Replacing the long-range repulsion in a 12-dot piece of the triangular lattice by a short-range lower bound

The dots, with one orbital each, lie on a triangular grid:

   1
 2   3   4       5
   6       7   8   9
        10      11
          12

The 15 nearest-neighbour bonds are 1–2–3–4, 7–8–9, 1–3, 2–6, 3–6, 4–7, 5–8, 5–9, 7–10, 8–11, 9–11 and 10–12. The Hamiltonian is H = −t Σ hᵢⱼ + U Σ nᵢ↑nᵢ↓ + Σ Vᵢⱼnᵢnⱼ, where hᵢⱼ = Σσ (c†ᵢσ cⱼσ + h.c.) hops along a bond. Here t = 1 and U = 12, so energies are in units of t. The last sum has each pair of dots once. At r spacings apart, Vᵢⱼ is 4/r rounded to 0.01.

E₀ is the lowest energy of this finite extended Hubbard model with four electrons. How much of the repulsion can a short-range model keep, while staying below it as an operator?

Bounds are rounded outwards (lower ones down, upper ones up), and the uniform repulsion W is rounded down. Errors come from the printed numbers.

Up to one-body terms the repulsion is ½Σᵢⱼ Vᵢⱼnᵢnⱼ, with Vᵢᵢ = U. Some of its rows are:
dot 1: 12.00, 4.00, 4.00, 2.31, 1.11, 2.31, 1.51, 1.15, 0.92, 1.33, 0.92, 1.00
dot 2: 4.00, 12.00, 4.00, 2.00, 1.00, 4.00, 1.51, 1.11, 0.87, 1.51, 0.92, 1.11
dot 3: 4.00, 4.00, 12.00, 4.00, 1.33, 4.00, 2.31, 1.51, 1.11, 2.00, 1.15, 1.33
dot 4: 2.31, 2.00, 4.00, 12.00, 2.00, 2.31, 4.00, 2.31, 1.51, 2.31, 1.51, 1.51
dot 5: 1.11, 1.00, 1.33, 2.00, 12.00, 1.11, 2.31, 4.00, 4.00, 1.51, 2.31, 1.33
dot 6: 2.31, 4.00, 4.00, 2.31, 1.11, 12.00, 2.00, 1.33, 1.00, 2.31, 1.11, 1.51

Put xᵢ = nᵢ − ρᵢ, with ρ = (0.51, 0.49, 0.42, 0.2, 0.22, 0.36, 0.1, 0.22, 0.41, 0.29, 0.16, 0.62) rounded from the density of H's numerical ground state and adjusted so that Σxᵢ = 0; all eigenvalues below are on such neutral vectors. If V − W is positive semidefinite on them, dropping ½x·(V − W)x can only lower the energy. This is Onsager's argument, and it leaves the repulsion W and a one-body potential. The simpler model's ground state, tried in the full H, also gives an upper bound. A uniform on-site W can be as large as V's least eigenvalue, 6.501, whose charge pattern is (0.07, 0.05, −0.31, 0.39, −0.18, 0.07, −0.59, 0.47, −0.02, 0.31, −0.15, −0.11). With W = 6.5, the dropped term's mean in H's numerical ground state is spread over V's eigenvectors as follows.

eigenvalue v | ⟨x²⟩ along it | ½(v − 6.5)⟨x²⟩
6.501 | 0.2047 | 0.0001
6.997 | 0.3665 | 0.091
7.133 | 0.2721 | 0.086
7.425 | 0.3576 | 0.165
7.804 | 0.3611 | 0.235
8.793 | 0.2459 | 0.282
9.439 | 0.1852 | 0.272
9.654 | 0.2571 | 0.405
11.620 | 0.1547 | 0.396
13.657 | 0.0476 | 0.170
19.164 | 0.0228 | 0.144

A small semidefinite program then chooses, for each of three ranges, a W that is positive semidefinite on neutral vectors and makes that mean nearly least, and V − W ⪰ 0 is checked exactly after rounding. The longest-ranged W is not shown. The table has each entry where some W isn't 0.

dot or pair | V | W on-site | W up to one bond
1 | 12.00 | 7.52 | 9.36
2 | 12.00 | 7.05 | 10.03
3 | 12.00 | 6.09 | 9.54
4 | 12.00 | 7.85 | 8.94
5 | 12.00 | 6.65 | 9.69
6 | 12.00 | 7.09 | 9.38
7 | 12.00 | 4.09 | 8.19
8 | 12.00 | 7.27 | 8.94
9 | 12.00 | 7.79 | 10.30
10 | 12.00 | 6.73 | 8.12
11 | 12.00 | 6.14 | 8.51
12 | 12.00 | 8.50 | 9.59
1–2 | 4.00 | 0 | 1.79
1–3 | 4.00 | 0 | 1.69
2–3 | 4.00 | 0 | 1.99
2–6 | 4.00 | 0 | 1.89
3–4 | 4.00 | 0 | 1.50
3–6 | 4.00 | 0 | 1.65
4–7 | 4.00 | 0 | 1.19
5–8 | 4.00 | 0 | 1.45
5–9 | 4.00 | 0 | 2.14
7–8 | 4.00 | 0 | 1.13
7–10 | 4.00 | 0 | 0.81
8–9 | 4.00 | 0 | 1.83
8–11 | 4.00 | 0 | 1.24
9–11 | 4.00 | 0 | 1.65
10–12 | 4.00 | 0 | 1.28

Each interacting model's energy is certified by Cholesky factorization in every spin sector, in about 2.2 s. The best determinant found, which breaks spin symmetry with |n↑ − n↓| up to 0.75, gives 2.927, which is 0.650 above the last row's upper bound. Errors are measured from that bound, as shares of this correlation energy.

W | largest eigenvalue of V − W | dropped term's mean in H's state | Σ⟨nᵢ↑nᵢ↓⟩ in the simpler model | E₀ ≥ | E₀ ≤ | lower bound's error
none (Hartree) | 19.16 | 10.293 | 0.68 | −15.272 | 14.245 | 2700%
uniform on-site | 12.66 | 2.246 | 0.08 | −1.958 | 3.624 | 652%
on-site | 12.24 | 1.556 | 0.08 | −1.432 | 4.278 | 571%
up to one bond | 5.48 | 0.403 | 0.04 | 1.295 | 2.783 | 151%
up to two bonds | 2.54 | 0.271 | 0.04 | 1.983 | 2.343 | 45%
all of V | 0.00 | 0.000 | 0.04 | 2.276 | 2.277 | –

A lower bound loses the dropped mean plus whatever the simpler model gains by relaxing: in the row “up to one bond”, 0.403 + 0.579 = 0.982. Cutting V off in the fluctuations x, while keeping the one-body potential, isn't safe. Taking U alone or U and the bonds' Vᵢⱼ as W leaves least eigenvalues of −5.50 and −5.54 in V − W, and gives energies of about 5.700 and 2.596, both above E₀.